Low levels of a Cornell potential with a softened coupling for strangeonium, bounded by tangent power laws

In the continuum in three dimensions, H = −2∇² + V(r), in GeV and GeV⁻¹, for two quarks of mass 0.5, with V(r) = −0.6(1 − e^(−r))/r + 0.16r. A level (n,ℓ) has n radial nodes and angular momentum ℓ. Bound (0,0), (0,1), (0,2), (1,1), (0,3), (2,0), (0,4), (1,3) and (3,0), with errors relative to each level's kinetic energy.

Bounds are rounded outwards (lower ones down, upper ones up). Errors and gaps come from the printed numbers.

Here V′ = 0.16 + 0.6(1 − e^(−r))/r² − 0.6e^(−r)/r is positive, and V″ = 0.6(2 + 2r + r²)e^(−r)/r³ − 1.2/r³. If V is a convex function of h(r), each tangent c + a h lies below V and bounds every level from below, by min–max. Concavity gives upper bounds. Any contact radius t is valid. The tables round the best t, and give the tangent's a and c, the level in the potential a h, and the bound that results. Errors are measured from the middle of the node count's intervals, in the last table.

For h = −1/r, rV″ + 2V′ = 0.32 + 0.6e^(−r) is positive, so V is convex in h. Then a = 0.04(15 + 4t²) − 0.6(1 + t)e^(−t) and c = 0.32t − 0.6e^(−t). The Coulomb levels give E ≥ c − 0.125a²/N², with N = n + ℓ + 1. This is best where t³V′ = 0.04t(15 + 4t²) − 0.6t(1 + t)e^(−t) equals 4N².
level | N | t | a | c | level of a h | lower | error
(0,0) | 1 | 2.6 | 1.521 | 0.7874 | −0.2892 | 0.498 | 52%
(0,1) | 2 | 4.4 | 3.6578 | 1.4006 | −0.4181 | 0.982 | 30%
(0,2) | 3 | 5.9 | 6.158 | 1.8864 | −0.5267 | 1.359 | 21%
(1,1) | 3 | 5.9 | 6.158 | 1.8864 | −0.5267 | 1.359 | 55%
(0,3) | 4 | 7.2 | 8.8907 | 2.3036 | −0.6175 | 1.686 | 16%
(2,0) | 3 | 5.9 | 6.158 | 1.8864 | −0.5267 | 1.359 | 83%
(0,4) | 5 | 8.4 | 11.8883 | 2.6879 | −0.7067 | 1.981 | 13%
(1,3) | 5 | 8.4 | 11.8883 | 2.6879 | −0.7067 | 1.981 | 37%
(3,0) | 4 | 7.2 | 8.8907 | 2.3036 | −0.6175 | 1.686 | 86%

For h = r², rV″ − V′ = −1.8/r² − 0.16 + (1.8/r² + 1.8/r + 0.6)e^(−r) is negative, so V is concave in h. Then a = 0.02(15 + 4t²)/t³ − 0.3(1 + t)e^(−t)/t³ and c = −0.9/t + 0.08t + (0.9/t + 0.3)e^(−t). The oscillator gives E ≤ c + M√(2a), with M = 4n + 2ℓ + 3. This is best where t³V′ = 0.04t(15 + 4t²) − 0.6t(1 + t)e^(−t) equals M².
level | M | t | a | c | level of a h | upper | error
(0,0) | 3 | 3.5 | 0.028903 | 0.0397 | 0.7213 | 0.761 | 25%
(0,1) | 5 | 5.2 | 0.017445 | 0.2455 | 0.9339 | 1.180 | 14%
(0,2) | 7 | 6.6 | 0.013154 | 0.3922 | 1.1354 | 1.528 | 9.2%
(1,1) | 9 | 7.8 | 0.010886 | 0.5088 | 1.3280 | 1.837 | 20%
(0,3) | 9 | 7.8 | 0.010886 | 0.5088 | 1.3280 | 1.837 | 6.8%
(2,0) | 11 | 9 | 0.0092999 | 0.6200 | 1.5002 | 2.121 | 24%
(0,4) | 11 | 9 | 0.0092999 | 0.6200 | 1.5002 | 2.121 | 5.5%
(1,3) | 13 | 10.1 | 0.0082118 | 0.7189 | 1.6660 | 2.385 | 13%
(3,0) | 15 | 11.1 | 0.00742652 | 0.80692 | 1.82810 | 2.636 | 24%

For h = √r, rV″ + V′/2 = −0.9/r² + 0.08 + (0.9/r² + 0.9/r + 0.6)e^(−r) is positive, so V is convex in h. Then a = 0.08(15 + 4t²)/t^(3/2) − 1.2(1 + t)e^(−t)/t^(3/2) and c = −1.8/t − 0.16t + (1.8/t + 1.2)e^(−t). By scaling, E ≥ c + 2ε(0.5a)^(4/5), where ε is a node-count bound for −∇² + √r.
level | ε | t | a | c | level of a h | lower | error
(0,0) | 1.8333 | 3.2 | 0.746176 | −1.0027 | 1.6661 | 0.663 | 3.9%
(0,1) | 2.3004 | 4.9 | 0.81412 | −1.1397 | 2.2416 | 1.101 | 3.5%
(0,2) | 2.6575 | 6.3 | 0.87806 | −1.2910 | 2.7511 | 1.460 | 3.0%
(1,1) | 2.8543 | 7.1 | 0.91567 | −1.3883 | 3.0556 | 1.667 | 6.9%
(0,3) | 2.9544 | 7.6 | 0.93921 | −1.4521 | 3.2276 | 1.775 | 2.7%
(2,0) | 3.0511 | 8 | 0.95797 | −1.5045 | 3.3864 | 1.881 | 9.3%
(0,4) | 3.2123 | 8.7 | 0.99055 | −1.5987 | 3.6620 | 2.063 | 2.3%
(1,3) | 3.3575 | 9.4 | 1.0227 | −1.6954 | 3.9266 | 2.231 | 5.9%
(3,0) | 3.4521 | 9.9 | 1.04536 | −1.76575 | 4.10868 | 2.342 | 10%

For h = r, V″ = 0.6(2 + 2r + r²)e^(−r)/r³ − 1.2/r³ is negative, so V is concave in h. Then a = 0.6/t² + 0.16 + (−0.6/t² − 0.6/t)e^(−t) and c = 0.6(2 + t)e^(−t)/t − 1.2/t. By scaling, E ≤ c + 2ε(0.5a)^(2/3), where ε is a node-count bound for −∇² + r.
level | ε | t | a | c | level of a h | upper | error
(0,0) | 2.3382 | 3.3 | 0.20636 | −0.3281 | 1.0287 | 0.701 | 7.2%
(0,1) | 3.3613 | 5 | 0.18303 | −0.2343 | 1.3652 | 1.131 | 3.0%
(0,2) | 4.2482 | 6.4 | 0.174468 | −0.18619 | 1.67119 | 1.4850 | 1.5%
(1,1) | 4.8845 | 7.4 | 0.17090 | −0.1617 | 1.8952 | 1.734 | 3.6%
(0,3) | 5.051 | 7.7 | 0.170080 | −0.15550 | 1.95354 | 1.7981 | 0.86%
(2,0) | 5.5206 | 8.4 | 0.16849 | −0.1427 | 2.1218 | 1.980 | 4.6%
(0,4) | 5.7945 | 8.8 | 0.1677365 | −0.13625 | 2.22047 | 2.0843 | 0.54%
(1,3) | 6.3322 | 9.7 | 0.16637 | −0.1237 | 2.4133 | 2.290 | 1.4%
(3,0) | 6.7868 | 10.4 | 0.165545 | −0.1154 | 2.5780 | 2.463 | 3.6%

A validated node count gives the true levels. They are shown with the gap between the best bounds above, the uncertified kinetic energy and mean radius, and the local power 1 + rV″/V′ there:
level | E between | envelope gap | ⟨T⟩ | ⟨r⟩ | power
(0,0) | 0.6764 and 0.6765 | 11% | 0.341 | 3.34 | 0.66
(0,1) | 1.1171 and 1.1172 | 6.6% | 0.457 | 4.96 | 0.77
(0,2) | 1.47665 and 1.47666 | 4.5% | 0.559 | 6.37 | 0.84
(1,1) | 1.7110 and 1.7111 | 11% | 0.636 | 7.37 | 0.87
(0,3) | 1.79248 and 1.79249 | 3.5% | 0.653 | 7.65 | 0.88
(2,0) | 1.9470 and 1.9471 | 14% | 0.711 | 8.37 | 0.90
(0,4) | 2.08026 and 2.08027 | 2.9% | 0.741 | 8.82 | 0.91
(1,3) | 2.2783 and 2.2784 | 7.3% | 0.808 | 9.65 | 0.92
(3,0) | 2.4322 and 2.4323 | 14% | 0.864 | 10.4 | 0.93

Of the eight steps between these levels in order of energy, the envelopes prove all. Convexity in −1/r itself (Baumgartner–Grosse–Martin) puts (1,1) above (0,2), (2,0) above (1,1) and (1,3) above (0,4), in fact by 0.23, 0.24 and 0.20. Concavity in r² puts (1,1) below (0,3), in fact by 0.081.